Temple and Schur bounds for Ni₆ as a centred wheel with 5 spokes

All 6 sites are Ni²⁺ (s = 1). H = Σ J Sᵢ·Sⱼ over 10 bonds (model values, cm⁻¹):
J = 20 on 1–6, 2–6, 4–6, 5–6
J = 15 on 3–6
J = −5 on 2–3
J = −4 on 1–2, 1–5, 3–4, 4–5
Bound E(S), the lowest energy of total spin S, and find the ground state's spin.

Bounds are rounded outwards (lower ones down, upper ones up), and the squared elements w and the terms of Schur's sum are rounded up. Errors and differences come from the printed numbers.

With S(…) summing spins, H is H₀ = −4 S(1,4)·S₅ − 5 S₂·S₃ + 20 S(1…5)·S₆ plus V = −4 S₁·S₂ − 4 S₃·S₄ − 5 S₃·S₆. If S(1,4), S(1,4,5), S(2,3) and S(1…5) have spins a, b, c and d, H₀ has Kambe's levels ε = 2 a(a+1) − 2 b(b+1) − 2.5 c(c+1) − 10 d(d+1) + 10 S(S+1) − 6. Piece by piece,
  −4 S₁·S₂ ≥ −4×1×1 = −4
  −4 S₃·S₄ ≥ −4×1×1 = −4
  −5 S₃·S₆ ≥ −5×1×1 = −5
So V ≥ −4 − 4 − 5 = −13.

By Weyl, a sector's nth level is at least its nth ε − 13; ρ is this bound for n = 2. Its first Kambe state has ⟨H⟩ = η ≥ E, where each bond of V adds J × projection factors × the dot product of the groups it joins. V's squared elements w to other states follow from 6j symbols, and only nonzero ones are listed. Temple gives E ≥ η − Σw/(ρ − η) if η < ρ. The Schur complement gives E ≥ L if L < ρ and Σ w/(ε − 13 − L) ≤ η − L.

S = 4, 15 multiplets: (a, b, c, d) = (2, 3, 2, 5) at ε = −133, (2, 3, 2, 4) at −33, (1, 2, 2, 4) at −29, (2, 3, 1, 4) at −23, …
  η = −133 − 4×(1/3)×(1/2)×6 − 4×(1/2)×(1/3)×6 − 5×(1/5)×(−6) = −135, and ρ = −46.
  To (2, 3, 2, 4) at −33: w = 5²×22/75 < 7.334
  To (2, 3, 1, 4) at −23: w = 5²×22/45 < 12.23
  Temple: E ≥ −135 − 19.564/89 ≥ −135.220.
  Schur: L = −135.206 works, as 7.334/89.206 + 12.23/99.206 ≤ 0.0823 + 0.1233 = 0.2056 ≤ 0.206.

S = 3, 29 multiplets: (a, b, c, d) = (2, 3, 2, 4) at ε = −113, (1, 2, 2, 4) at −109, (2, 3, 1, 4) at −103, (2, 2, 2, 4) at −101, …
  η = −113 − 4×(1/3)×(1/2) − 4×(1/2)×(1/3) − 5×(7/40)×(−5) = −2639/24, between −109.9584 and −109.9583, and ρ = −122.
  To (2, 3, 1, 4) at −103: w = (−4×4 + 4×4 − 3×5)²×5/192 < 5.86
  To (2, 2, 2, 4) at −101: w = (−4 − 4)²×5/36 < 8.889
  To (2, 3, 2, 3) at −33: w = 5²×225/448 < 12.56
  To (2, 3, 1, 3) at −23: w = 5²×135/448 < 7.534
  Temple fails, as η ≥ ρ.
  Schur: L = −122.001 works, as 5.86/6.001 + 8.889/8.001 + 12.56/76.001 + 7.534/86.001 ≤ 0.9766 + 1.111 + 0.1653 + 0.0877 = 2.3406 ≤ 12.0426. Only L < ρ stops L from rising, although V doesn't couple the first state to the second.

Diagonalization certifies −135.185737 ≤ E(4) ≤ −135.185736. Errors from that upper end, relative to η − E ≈ −135 + 135.185736 = 0.185736, with Schur and Ritz keeping the lowest Kambe states exactly:
  Weyl: ≥ −146 (5822%)
  Temple: ≥ −135.220 (18%)
  1 state: ≥ −135.206 (11%), ≤ −135 (100%)
  2 states: ≥ −135.197 (6.1%), ≤ −135.072 (61%)
  3 states: ≥ −135.197 (6.1%), ≤ −135.072 (61%)
  5 states: ≥ −135.185764 (0.015%), ≤ −135.18546 (0.15%)

For other spins Weyl gives E(2) ≥ −106 from (2, 3, 2, 3), E(1) ≥ −86 from (2, 3, 2, 2), E(0) ≥ −66 from (2, 3, 2, 1), and no less for the rest. So S = 4 is lowest, by between −122.001 + 135.185736 = 13.184736 and −109.9583 + 135.185737 = 25.227437 cm⁻¹.